Cutting the dication of benzo[e]pyrene into fragments: lower bounds in the extended Hubbard model

The neutral parent is C₂₀H₁₂, with the SMILES c1ccc2c(c1)c1cccc3ccc4cccc2c4c31. Its 20 carbons, numbered in that order, have one π orbital each, and the 24 bonds are 1–2–3–4–5–6, 7–8–…–20, 1–6, 4–18, 5–7, 7–20, 11–20 and 14–19. The Hamiltonian is H = −t Σ hᵢⱼ + U Σ nᵢ↑nᵢ↓ + V Σ (nᵢ − 1)(nⱼ − 1), where hᵢⱼ = Σσ (c†ᵢσ cⱼσ + h.c.) hops along a bond. Here t = 1, U = 6 and V = 1 on the bonds, so energies are in units of t.

We bound E₀, the lowest energy of this finite lattice model with 18 π electrons, using interacting pieces of at most six atoms.

Bounds are rounded outwards (lower ones down, upper ones up, after a tiny safety margin that can shift even round values). Gaps and percentages come from the printed numbers.

From above, the best determinant found, which breaks spin symmetry with |n↑ − n↓| up to 0.85, gives −10.972 and a matrix-product state of bond dimension 300 gives E₀ ≤ −13.937, with a hopping energy of −20.8. For a lower bound, put xᵢ = nᵢ − 1 and qᵢ = xᵢ²/2. Since Σxᵢ = −2, the on-site terms equal 6Σqᵢ − 6, and any multiple μ(Σxᵢ + 2) can be subtracted. If H is cut into pieces, E₀ is at least the sum of their lowest eigenvalues, each taken over all electron numbers N and spins S (Anderson's bound).

Start with the bonds. Each term is shared equally among those of the 24 pieces that contain it. Here μ = −3.6, which leaves a constant of 1.2. Like pieces share a row.

piece | how many | N, S | energy ≥
−h₁₂ + 3(q₁ + q₂) + 1.8(x₁ + x₂) + x₁x₂ | 8 | 1, 1/2 | −1.301
−h₃₄ + 3q₃ + 2q₄ + 1.8x₃ + 1.2x₄ + x₃x₄ | 8 | 2, 0 | −1.427
−h₄₅ + 2(q₄ + q₅) + 1.2(x₄ + x₅) + x₄x₅ | 8 | 2, 0 | −1.562

So E₀ ≥ 1.2 − 8×1.301 − 8×1.427 − 8×1.562 = −33.120. The pieces' ground states disagree: ⟨q₃⟩ is 0.173 in {3, 4} but 0.250 in {2, 3} (the symmetry-averaged trial state has 0.107). Moving a little of a term to the piece where it contributes the higher energy raises the sum.

The next table tunes the shares, then adds a free-electron piece that spans the whole graph (its minimum is −Σ|one-electron levels|), and then lets overlapping pieces trade terms Sᵢ·Sⱼ, xᵢxⱼ and longer hops that cancel in the sum. Each entry has its own tuned μ.

pieces | how many | atoms in each | equal | tuned | free piece | trades | gap/hopping energy | seconds
bonds | 24 | 2 | −32.83 | −32.52 | −24.16 | −24.16 | 49% | 3.0
stars (an atom and its neighbours) | 20 | 3–4 | −20.23 | −18.35 | −18.35 | −18.17 | 20% | 4.1
connected triples | 36 | 3 | −22.96 | −21.51 | −20.65 | −19.82 | 28% | 5.0
hexagons | 5 | 6 | −17.79 | −17.59 | −17.46 | −17.28 | 16% | 16
connected sets of four | 64 | 4 | −22.23 | −17.66 | −17.66 | −17.49 | 17% | 55
bonds with all their neighbours | 24 | 4–6 | −19.78 | −17.07 | −17.07 | −16.72 | 13% | 70

For the bonds with all their neighbours, the three steps remove 46%, 0% and 6% of the equal shares' gap.

Here is a whole certificate on the hexagons, with the shares from the column “free piece” rounded. Here μ = −2, which leaves a constant of −2. Copies are images under the twofold symmetry of H. A piece's slack is its mean in the symmetry-averaged trial state less its bound.

piece | copies | N, S | energy ≥ | slack
−(h₁₂ + h₁₆ + h₂₃) − 0.9(h₃₄ + h₅₆) − 0.5h₄₅ + 6(q₁ + q₂ + q₃ + q₆) + 3.2(q₄ + q₅) + 2(x₁ + x₂ + x₃ + x₆) + x₄ + x₅ + x₁x₂ + x₁x₆ + x₂x₃ + x₃x₄ + x₅x₆ + 0.5x₄x₅ | 1 | 6, 0 | −2.954 | 0.311
−0.4(h₄₅ + h₇,₂₀ + h₁₈,₁₉ + h₁₉,₂₀) − 0.6(h₄,₁₈ + h₅₇) + 2.8(q₄ + q₅) + 3.1(q₇ + q₁₈) + 1.9(q₁₉ + q₂₀) + 0.9(x₄ + x₅) + x₇ + x₁₈ + 0.7(x₁₉ + x₂₀) + 0.5(x₄x₅ + x₇x₂₀ + x₁₈x₁₉ + x₁₉x₂₀) + x₄x₁₈ + x₅x₇ | 1 | 6, 0 | −1.780 | 0.845
−0.8h₇₈ − 0.4(h₇,₂₀ + h₁₁,₂₀) − (h₈₉ + h₉,₁₀) − 0.9h₁₀,₁₁ + 2.9q₇ + 6(q₈ + q₉ + q₁₀) + 3.1q₁₁ + 1.6q₂₀ + 0.9(x₇ + x₁₁) + 2(x₈ + x₉ + x₁₀) + 0.5x₂₀ + x₇x₈ + x₈x₉ + x₉x₁₀ + x₁₀x₁₁ + 0.5(x₇x₂₀ + x₁₁x₂₀) | 2 | 5, 1/2 | −2.588 | 0.527
−0.9(h₁₁,₁₂ + h₁₃,₁₄) − 0.5(h₁₁,₂₀ + h₁₄,₁₉) − h₁₂,₁₃ − 0.6h₁₉,₂₀ + 2.9(q₁₁ + q₁₄) + 6(q₁₂ + q₁₃) + 2.5(q₁₉ + q₂₀) + 1.1(x₁₁ + x₁₄) + 2(x₁₂ + x₁₃) + 0.8(x₁₉ + x₂₀) + x₁₁x₁₂ + x₁₂x₁₃ + x₁₃x₁₄ + 0.5(x₁₁x₂₀ + x₁₄x₁₉ + x₁₉x₂₀) | 1 | 6, 0 | −2.720 | 0.565
−0.1(h₃₄ + h₄₅ + h₅₆ + h₁₀,₁₁ + h₁₁,₁₂ + h₁₁,₂₀ + h₁₃,₁₄ + h₁₄,₁₅ + h₁₄,₁₉) − 0.4(h₄,₁₈ + h₅₇) − 0.2(h₇₈ + h₇,₂₀ + h₁₇,₁₈ + h₁₈,₁₉) + 0.1(x₄ + x₅ + x₇ + x₁₈) | 1 | free | −2.925 | 0.844

So E₀ ≥ −2 − 2.954 − 1.780 − 2×2.588 − 2.720 − 2.925 = −17.555. The slacks of all copies add up to 3.619, which is this certificate's gap up to rounding, and 29% of that lies in the piece on {7, 8, 9, 10, 11, 20} and its image. The best entry in the table of all the cuts gives −16.72 ≤ E₀ ≤ −13.937.